O(8) quantum rotors on the plane of coupled ladders

Each site of the infinite plane of coupled ladders (a square lattice whose horizontal bonds are, column by column, rungs and links) has a unit vector n with 8 components, whose squared angular momentum L² has levels l(l + 6). A site has 2 leg bonds, 1 rung bond and 1 link bond.
H = ½ Σ L_i² − 60 Σ_leg n_i·n_j − 120 Σ_rung n_i·n_j − 6 Σ_link n_i·n_j.
Bound the ground-state energy per site, e.

Bounds are rounded outwards (lower ones down, upper ones up). Gaps come from the printed bounds.

Write the coupling as −123n·γn, where the matrix γ has 10/41 on leg bonds, 20/41 on rung bonds and 1/41 on link bonds. Then −1 ≤ γ ≤ 1, and dropping L² gives e ≥ −123. Next give each bond the share |γ_ij| of its ends' kinetic energy. Its ground state is rotation invariant, and there it is |γ_ij| times the pendulum L² − 246 cos θ, with cos θ = n_i·n_j, which is tridiagonal on the zonal harmonics C_l, since cos θ C_l = ((l + 6)C_(l+1) + l C_(l−1))/(2l + 6). Its off-diagonal entries are negative, so putting any positive numbers in place of the C_l bounds it by the least ratio of a row's value to its C_l. Successive ratios C_l/C_(l−1) = 0.713, 0.653, 0.596, 0.544, 0.498, 0.457, 0.421, 0.395, 0.396, 0.511, 1, 1, … give at least −176.71. The shares add up to ½ per site, so e ≥ −88.355.

Completing a square gives L_i² ≥ div F_i − F_i² for any tangent field F_i. For a matrix B = b(γ), let F_i be the part of (Bn)_i tangent to the sphere, and s = n_i·(Bn)_i. Then L_i² ≥ 7(B_ii − s) + s² − (Bn)_i², and s² − 7s ≥ −49/4. What is left of H is a quadratic form in unit vectors, which its extreme eigenvalue bounds, so
e ≥ (7/2) tr b − 49/8 − ½ max(b² + 246γ),
with the trace taken per site and the maximum over −1 ≤ γ ≤ 1. Closed walks, with steps u = 10/41, v = 20/41 and w = 1/41, give tr γ² = 2u² + v² + w² = 601/1681 and tr γ⁴ = 6u⁴ + 12u²v² + 12u²w² + v⁴ + 4v²w² + w⁴ ≈ 0.249, while tr γ = tr γ³ = 0.
b = 12.07 − 10.19γ has tr b = 12.07 and b² + 246γ = 145.6849 + 0.0134γ + 103.8361γ² ≤ 249.535, so e ≥ −88.648.
b = 15.34 − 9.87γ − 4.41γ² has tr b ≈ 13.76331 and b² + 246γ = 235.3156 − 56.8116γ − 37.8819γ² + 87.0534γ³ + 19.4481γ⁴ ≤ 247.125, so e ≥ −81.516.
b = 15.7 − 7.84γ − 4.24γ² − 2.89γ³ has tr b ≈ 14.18409 and b² + 246γ = 246.49 − 0.176γ − 71.6704γ² − 24.2628γ³ + 63.2928γ⁴ + 24.5072γ⁵ + 8.3521γ⁶ ≤ 246.533, so e ≥ −79.748.
The spherical model's b = √(246 − 246γ) has tr b ≥ 14.6481 by Gauss quadrature, so e ≥ −77.857, which is the spin-wave energy less 49/8, but for rounding and the error of that quadrature.

From above, independent rotors with |ψ|² = exp(κ cos θ) have ⟨cos θ⟩ = m(κ) = I₄(κ)/I₃(κ) and energy (7/8)κm − 123m². At κ = 28, m = 0.88077 and e ≤ −73.839. If |ψ|² is the distribution of the directions of correlated Gaussian vectors, the bound is only −72.517.

The table collects the lower bounds, by the degree of b. Gaps to −73.839 are relative to the best trial state's zero-point energy, −73.839 + 123 = 49.161.
method | e ≥ | gap | seconds
single bonds | −88.355 | 30% | –
degree 1 | −88.648 | 30% | 0.005
degree 2 | −81.516 | 16% | 0.008
degree 3 | −79.748 | 12% | 0.009
degree 5 | −78.725 | 9.9% | 0.02
degree 8 | −78.188 | 8.8% | 0.1
square root | −77.857 | 8.2% | 0.1
So −77.857 ≤ e ≤ −73.839. Second-order perturbation theory gives −(3600 + 1/2 × 14400 + 1/2 × 36)/56 ≈ −193.179, below the proved floor. Spin waves give −123 + 7/2 × 14.649 ≈ −71.73, above a trial state.

With N components, the coupling scaled as N(N − 1), and the better lower bound's gap relative to the size of the upper bound:
N | factor | e ≥ (bonds) | e ≥ (square root) | e ≤ | state | gap
2 | 1/28 | −3.380 | −3.134 | −2.972 | product | 5.5%
3 | 3/28 | −9.81 | −8.89 | −8.42 | product | 5.6%
5 | 5/14 | −31.95 | −28.43 | −26.95 | product | 5.5%
9 | 9/7 | −113.34 | −99.71 | −94.56 | product | 5.4%
16 | 30/7 | −374.90 | −327.84 | −316.79 | Gaussian | 3.5%
32 | 124/7 | −1542.42 | −1343.38 | −1320.86 | Gaussian | 1.7%